Necessary and sufficient conditions for the logarithmic well to bind

In the continuum in three dimensions, H = −∇² − g v(r) (ħ = 1, mass ½), with v(r) = −ln r for r < 1 and v = 0 beyond. For angular momenta ℓ = 0, 1, 2, 3, 4, 6 and 8, bound the coupling at which the first bound state appears.

Bounds and their coefficients are rounded outwards (lower bounds down, sufficient couplings up). The table of lower bounds and the errors come from the printed numbers.

With t = ln r and λ = ℓ + ½, a sector binds exactly when some w(t), which stands for √r times the radial function, has ∫(w′² + λ²w²) dt < g∫q w² dt, where q = r²v. Hölder's inequality and the sharp Sobolev inequality on the line then require g^p I(p) ≥ C(2λ)^(2p−1), with I(p) = ∫q^p dt and C = p^p Γ(p)²/((p − 1)^(p−1) Γ(2p)) (Glaser–Martin–Grosse–Thirring). p = 1 is Bargmann's condition.

I(1) = ∫₀¹ [−r ln(r)] dr = 1/4 = 0.25, so g ≥ 8λ
I(5/4) ≈ 0.144167, so g ≥ 12.141λ^(6/5)
I(3/2) ≈ 0.0852772, so g ≥ 13.181λ^(4/3)
I(2) = ∫₀¹ [r³ ln²(r)] dr = 1/32 = 0.03125, so g ≥ 13.063λ^(3/2)
I(3) = ∫₀¹ [−r⁵ ln³(r)] dr = 1/216 ≈ 0.00462963, so g ≥ 11.585λ^(5/3)
I(4) = ∫₀¹ [r⁷ ln⁴(r)] dr = 3/4096 ≈ 0.000732422, so g ≥ 10.430λ^(7/4)
I(6) = ∫₀¹ [r¹¹ ln⁶(r)] dr = 5/248832 ≈ 0.0000200939, so g ≥ 9.0487λ^(11/6)
p → ∞ is Hardy's bound. q peaks at r ≈ 0.607, where dq/dr = −r − 2r ln r vanishes, and q ≤ 0.18394 gives g ≥ 5.4365λ².

The resulting lower bounds on g are:
ℓ | p = 1 | 5/4 | 3/2 | 2 | 3 | 4 | 6 | ∞
0 | 4.00 | 5.28 | 5.23 | 4.61 | 3.64 | 3.10 | 2.53 | 1.35
1 | 12.0 | 19.7 | 22.6 | 23.99 | 22.7 | 21.2 | 19.0 | 12.2
2 | 20.0 | 36.4 | 44.7 | 51.6 | 53.3 | 51.8 | 48.5 | 33.9
3 | 28.0 | 54.5 | 70.0 | 85.5 | 93.4 | 93.4 | 89.9 | 66.5
4 | 36.0 | 73.8 | 97.9 | 124 | 142.0 | 145.0 | 142.6 | 110
6 | 52.0 | 114 | 159 | 216 | 262 | 275.9 | 279.8 | 229
8 | 68.0 | 158 | 228 | 323 | 410 | 441 | 457.6 | 392

As v never rises, the s wave also needs √g ∫√v dr ≥ π/2 (Calogero–Cohn), and ∫√v dr ≈ 0.886227 gives g ≥ 3.14. Martin's s-wave condition is g² ∫v dr ∫r²v dr ≥ 1. Here ∫v dr = 1 and ∫r²v dr = 1/9 ≈ 0.111111, so g ≥ 2.99.

Any trial w gives a sufficient coupling, the left side's integral over the right's. Calogero's has a kink at r = R, and the Sobolev optimizers are smooth.
ℓ = 0: √min(r/R, R/r) with R = 0.48 gives 1/0.16246, or 6.16. √sech(ln(r/0.42)) gives (3π/8)/0.213810, or 5.511.
ℓ = 1: min(r/R, R/r)^(3/2) with R = 0.53 gives 3/0.093218, or 32.2. sech(3 ln(r/0.48)/2) gives 4/0.161208, or 24.82.
ℓ = 2: min(r/R, R/r)^(5/2) with R = 0.55 gives 5/0.064271, or 77.8. sech²(5 ln(r/0.5)/4) gives 8/0.144947, or 55.20.
ℓ = 3: min(r/R, R/r)^(7/2) with R = 0.57 gives 7/0.048616, or 144.0. sech²(7 ln(r/0.53)/4) gives (56/5)/0.116631, or 96.03.
ℓ = 4: min(r/R, R/r)^(9/2) with R = 0.58 gives 9/0.038903, or 232. sech³(3 ln(r/0.53)/2) gives (576/35)/0.111492, or 147.61.
ℓ = 6: min(r/R, R/r)^(13/2) with R = 0.59 gives 13/0.027621, or 471. sech⁵(13 ln(r/0.54)/10) gives (6656/231)/0.101496, or 283.9.
ℓ = 8: min(r/R, R/r)^(17/2) with R = 0.59 gives 17/0.021329, or 798. sech⁵(17 ln(r/0.56)/10) gives (8704/231)/0.0814983, or 462.4.

A validated node count gives the true thresholds, and relative errors are measured from the middle of its interval. The table has them for the better upper bound and for the best finite p above. Its last columns share out the latter's loss, unless that is negligible, between the two inequalities, in the true state (uncertified).
ℓ | between | upper bound's error | p | its error | Hölder's share | Sobolev's
0 | 5.4523 and 5.4524 | 1.1% | 5/4 | 3.2% | 79% | 21%
1 | 24.665 and 24.666 | 0.63% | 2 | 2.7% | 83% | 17%
2 | 54.665 and 54.666 | 0.98% | 3 | 2.5% | 76% | 24%
3 | 95.399 and 95.400 | 0.66% | 3 | 2.1% | 76% | 24%
4 | 146.886 and 146.887 | 0.49% | 4 | 1.3% | 74% | 26%
6 | 282.23 and 282.24 | 0.59% | 6 | 0.86% | 64% | 36%
8 | 460.87 and 460.88 | 0.33% | 6 | 0.71% | 69% | 31%

Where the rounded working above lands on a short decimal, the bound is taken one unit further out, to allow for the digits not shown.